Sturmian bounds for LiHeH₄⁸⁺ as a piece of the simple cubic lattice

Nuclei 1–6, of charges 2, 1, 3, 1, 1, 1, are fixed at (0,0,1), (0,1,1), (1,1,0), (1,1,1), (1,2,0) and (2,1,1). An electron in ℝ³, at distances r₁, …, r₆ from them, has H = −½Δ − 2/r₁ − 1/r₂ − 3/r₃ − 1/r₄ − 1/r₅ − 1/r₆ in atomic units. We enclose its ground energy E.

Bounds are rounded outwards (lower ones down, upper ones up), and the ratios Mv/v up for E's lower bound and down for its upper one. Gaps and percentages of −E come from the printed bounds.

The point group is C₁, and no two sites are equivalent. The table gives the distances Rᵢⱼ, the potential of the other charges Zⱼ, and ⟨H⟩ (rounded up) in each nucleus's own 1s orbital. Distances, overlaps and matrices are shown rounded, but used unrounded.
site | to 1 | to 2 | to 3 | to 4 | to 5 | to 6 | Σ Zⱼ/Rᵢⱼ | 1s energy
1 | 0 | 1 | 1.73 | 1.41 | 2.45 | 2.24 | 4.29 | −6.22
2 | 1 | 0 | 1.41 | 1 | 1.73 | 2 | 6.20 | −5.50
3 | 1.73 | 1.41 | 0 | 1 | 1 | 1.41 | 4.57 | −9.04
4 | 1.41 | 1 | 1 | 0 | 1.41 | 1 | 7.12 | −5.96
5 | 2.45 | 1.73 | 1 | 1.41 | 0 | 1.73 | 5.68 | −5.14
6 | 2.24 | 2 | 1.41 | 1 | 1.73 | 0 | 5.09 | −4.90
Site 3 gives E ≤ −9.04, and merging all 9 units of charge gives E ≥ −40.5.

In the inner product of −½Δ + k²/2, k/rᵢ = Σₙ Pᵢₙ/n, where Pᵢₙ projects on the n² Sturmians of shell n about site i (hydrogen orbitals, all with exponent k). So H ≥ −k²/2 exactly when K = Σ ZᵢPᵢₙ/n is at most k (Birman–Schwinger). Past shell N, replacing 1/n by 1/(N+1) raises K and gives a lower bound on E, while replacing it by 0 gives an upper bound. As Σₙ Pᵢₙ = 1, either leaves a finite matrix.

For N = 1, K ≤ 4.5 + ½Σ ZᵢPᵢ₁, and that sum's nonzero eigenvalues are those of Mᵢⱼ = S(Rᵢⱼ)Zⱼ, with the overlap S(R) = (1+kR)e^(−kR). For a positive v, the top one lies between the least and greatest (Mv)ᵢ/vᵢ (Collatz–Wielandt). At k = 6.1, S(1) = 0.016, S(1.41) = 0.0017 and the rest are under 0.0005. Here are M and a v:
M | 1 | 2 | 3 | 4 | 5 | 6 | v | Mv/v
1 | 2 | 0.016 | 0.001 | 0.002 | <0.001 | <0.001 | 1 | 2.019
2 | 0.032 | 1 | 0.005 | 0.016 | <0.001 | <0.001 | 1 | 1.054
3 | 0.001 | 0.002 | 3 | 0.016 | 0.016 | 0.002 | 1 | 3.036
4 | 0.003 | 0.016 | 0.048 | 1 | 0.002 | 0.016 | 1 | 1.085
5 | <0.001 | <0.001 | 0.048 | 0.002 | 1 | <0.001 | 1 | 1.051
6 | <0.001 | <0.001 | 0.005 | 0.016 | <0.001 | 1 | 1 | 1.022
So K ≤ 4.5 + 3.036/2 ≤ 6.1, and E ≥ −18.605.
For the upper bound, K ≥ Σ ZᵢPᵢ₁. At k = 3.1, S(1) = 0.185, S(1.41) = 0.067, S(1.73) = 0.030, S(2) = 0.015, S(2.24) = 0.0077 and S(2.45) = 0.0043. Here are M and a v:
M | 1 | 2 | 3 | 4 | 5 | 6 | v | Mv/v
1 | 2 | 0.185 | 0.089 | 0.067 | 0.004 | 0.008 | 1 | 3.136
2 | 0.369 | 1 | 0.201 | 0.185 | 0.030 | 0.015 | 1 | 3.626
3 | 0.059 | 0.067 | 3 | 0.185 | 0.185 | 0.067 | 9 | 3.103
4 | 0.134 | 0.185 | 0.554 | 1 | 0.067 | 0.185 | 2 | 3.812
5 | 0.009 | 0.030 | 0.554 | 0.067 | 1 | 0.030 | 2 | 3.594
6 | 0.015 | 0.015 | 0.201 | 0.185 | 0.030 | 1 | 1 | 3.272
So K reaches 3.103 ≥ 3.1, and E ≤ −4.805.

More shells, with k tuned, give these bounds in interval arithmetic.
N | functions | tail 9/(N+1) | lower | upper | gap/(−E) | time
1 | 6 | 9/2 | −18.1 | −4.8 | 146% | 50 ms
2 | 30 | 3 | −12.6 | −6.0 | 73% | 40 ms
3 | 84 | 9/4 | −10.6 | −7.3 | 36% | 60 ms
4 | 180 | 9/5 | −9.79 | −8.25 | 17% | 0.1 s
6 | 546 | 9/7 | −9.38 | −8.90 | 5.3% | 0.5 s
8 | 1224 | 1 | −9.28 | −9.05 | 2.5% | 2.4 s
9 | 1710 | 9/10 | −9.25 | −9.08 | 1.9% | 5.1 s
From N = 6 to 9 the gap falls like N^−2.6. The upper bound passes site 3's −9.04 by N = 8. An uncertified Ritz calculation in 312 Gaussians gives −9.18.

A cut only misprices the weight beyond it. Here, uncertified, are the N = 9 trial state's weights ⟨Pᵢₙ⟩ in percent, the Gaussians' ⟨1/rᵢ⟩ = −∂E/∂Zᵢ, and the same derivative of the N = 2 lower bound.
site | n=1 | 2 | 3 | 4 | 5 | 6 | 7 | n>7 | ⟨1/rᵢ⟩ | at N=2
1 | 0.4 | 1.8 | 8.1 | 21.2 | 27.7 | 16.0 | 7.0 | 17.8 | 0.610 | 1.64
2 | 1.1 | 6.5 | 20.5 | 30.8 | 18.9 | 6.7 | 4.5 | 11.0 | 0.769 | 1.64
3 | 80.7 | 16.2 | 2.5 | 0.4 | 0.1 | <0.1 | <0.1 | 0.1 | 2.88 | 4.90
4 | 6.6 | 23.6 | 35.3 | 18.2 | 5.6 | 3.3 | 1.8 | 5.6 | 1.13 | 1.68
5 | 2.9 | 16.9 | 37.1 | 26.0 | 6.2 | 3.3 | 1.8 | 5.8 | 1.00 | 1.68
6 | 0.5 | 4.7 | 19.0 | 32.6 | 20.8 | 6.5 | 4.6 | 11.3 | 0.738 | 1.64
So ⟨−½Δ⟩ ≈ −9.184 + 2×0.610 + 0.769 + 3×2.88 + 1.13 + 1.00 + 0.738 ≈ 4.3. Cutting only some sites from 6 shells to 2 drops the lower bound from −9.376 to −10.45 for {1} (12% of −E), −9.775 for {6} (4.4%), −9.767 for {2} (4.3%), −9.612 for {5} (2.6%), −9.595 for {4} (2.4%) and −9.382 for {3} (0.066%).